Bounds on the pair-binding energy of a sawtooth ring of 3 triangles in the attractive Hubbard model

The six sites have one orbital each, and the nine bonds are 1–2–3, 1–3, 1–4, 1–5, 2–4, 2–6, 3–5 and 3–6. The Hamiltonian is H = −t Σ hᵢⱼ + U Σ nᵢ↑nᵢ↓, where hᵢⱼ = Σσ (c†ᵢσ cⱼσ + h.c.) hops along a bond. Here t = −1 and U = −6, so energies are in units of |t|.

E(N) is the lowest energy of this finite lattice model with N electrons and any spin. We bound Δ = E(8) + E(6) − 2E(7).

Bounds are rounded outwards (lower ones down, upper ones up). Differences and percentages come from the printed numbers.

The one-electron levels are −1.618 (twice), −1.236, 0.618 (twice) and 3.236, so seven free electrons leave an open shell, with one in the two orbitals at 0.618.

energy | N = 6 | N = 7 | N = 8 | second difference
free electrons | −8.944 | −8.326 | −7.708 | 0.000
least interaction energy | −18 | −18 | −24 | −6
best determinant found (upper bounds) | −20.399 | −22.030 | −26.388 | −2.727
numerical eigenvector (upper bounds) | −21.457 | −22.825 | −27.304 | −3.111

The numerical eigenvectors have spins 0, 1/2 and 0. To prove Δ < 0, a lower bound on E(7) must exceed the mean of its neighbours' upper bounds, −24.3805. For each N we minimize ⟨H⟩ over moments for which ⟨A†B⟩ is a positive semidefinite matrix and ⟨A†(Σnᵢ − N)⟩ = 0, averaging over the six permutations of the sites that preserve H, and verify the dual solution in interval arithmetic. For N = 7 every multiplet has a member with total Sᶻ = ½, so that is fixed too. Rung 0 draws A and B from 1, cᵢσ, nᵢ, nᵢ↑nᵢ↓, cᵢ↑cᵢ↓ and the spins Sᵢ, and each later rung adds a family, all together with adjoints, spin-rotated images and i ↔ j.

rung | added | most moments | seconds | E(6) ≥ | E(7) ≥ | E(8) ≥ | Δ ≥ | Δ ≤
0 | – | 52 | 0.1 | −26.945 | −26.327 | −31.709 | −13.004 | 3.893
1 | nᵢ↓cᵢ↑ on the 6 sites | 72 | 0.1 | −22.149 | −23.848 | −27.899 | −4.398 | −1.065
2 | c†ⱼ↓cᵢ↑cᵢ↓ on the 9 bonds | 165 | 0.2 | −21.973 | −23.578 | −27.822 | −4.145 | −1.605
3 | nᵢcⱼ↑ on the 9 bonds | 281 | 0.6 | −21.595 | −23.265 | −27.409 | −3.354 | −2.231
4 | c†c and cc on all 15 pairs (the D, Q and G conditions) | 394 | 1.1 | −21.573 | −23.141 | −27.375 | −3.298 | −2.479
5 | c†ₖ↓cᵢ↑cᵢ↓ on the 6 pairs i, k two bonds apart | 476 | 1.6 | −21.533 | −23.087 | −27.365 | −3.248 | −2.587
6 | nᵢcₖ↑ on the 6 pairs i, k two bonds apart | 514 | 1.9 | −21.524 | −23.060 | −27.345 | −3.219 | −2.641
7 | Sᶻᵢcⱼ↑ + S⁻ᵢcⱼ↓ on the 9 bonds | 717 | 3.8 | −21.514 | −23.005 | −27.331 | −3.195 | −2.751
8 | the spin-½ parts of c†cc, one factor per site, on the 13 connected triples | 1266 | 21 | −21.472 | −22.895 | −27.306 | −3.128 | −2.971

Rung 1 is the first to prove Δ < 0, so no chemical potential makes N = 7 the ground state. Moving one electron between two separate copies that hold 7 each lowers their total energy by 2.971 to 3.128. Rung 7 shows that the determinants' −2.727 is too high. The last brackets on the three energies are 0.015, 0.070 and 0.002 wide, which makes that on Δ 0.157 wide, or 5.0% of the trial states' |Δ|.

Rung 8 gives these bounds when it is told less about the sector. With only the mean number fixed, it admits an equal mixture of 6 and 8 electrons, so no list of operators could prove Δ < 0.

rung 8 with | E(6) ≥ | E(7) ≥ | E(8) ≥ | Δ ≥ | Δ ≤
no condition on Sᶻ | −21.472 | −24.373 | −27.306 | −3.128 | −0.015
only ⟨Σnᵢ⟩ = N | −21.473 | −24.424 | −27.306 | −3.129 | 0.087

These are some of the last rung's uncertified moments, with the symmetry-averaged trial states' in brackets.

moment | N = 6 | N = 7 | N = 8
⟨n₁⟩ | 1.343 (1.352) | 1.317 (1.342) | 1.315 (1.315)
⟨n₄⟩ | 0.657 (0.648) | 1.017 (0.991) | 1.352 (1.352)
Σ⟨nᵢ↑nᵢ↓⟩ | 2.543 (2.539) | 2.734 (2.713) | 3.586 (3.586)

Around other electron numbers, rung 8 gives:

N | E(N) ≥ | E(N) ≤ | Δ ≥ | trial Δ | Δ ≤
3 | −9.201 | −9.200 | – | – | –
4 | −14.638 | −14.635 | 3.500 | 3.517 | 3.523
5 | −16.569 | −16.553 | −3.004 | −2.986 | −2.954
6 | −21.472 | −21.457 | 3.450 | 3.536 | 3.566
7 | −22.895 | −22.825 | −3.128 | −3.111 | −2.971
8 | −27.306 | −27.304 | 3.239 | 3.310 | 3.314
9 | −28.474 | −28.473 | −3.149 | −3.146 | −3.144
10 | −32.789 | −32.788 | – | – | –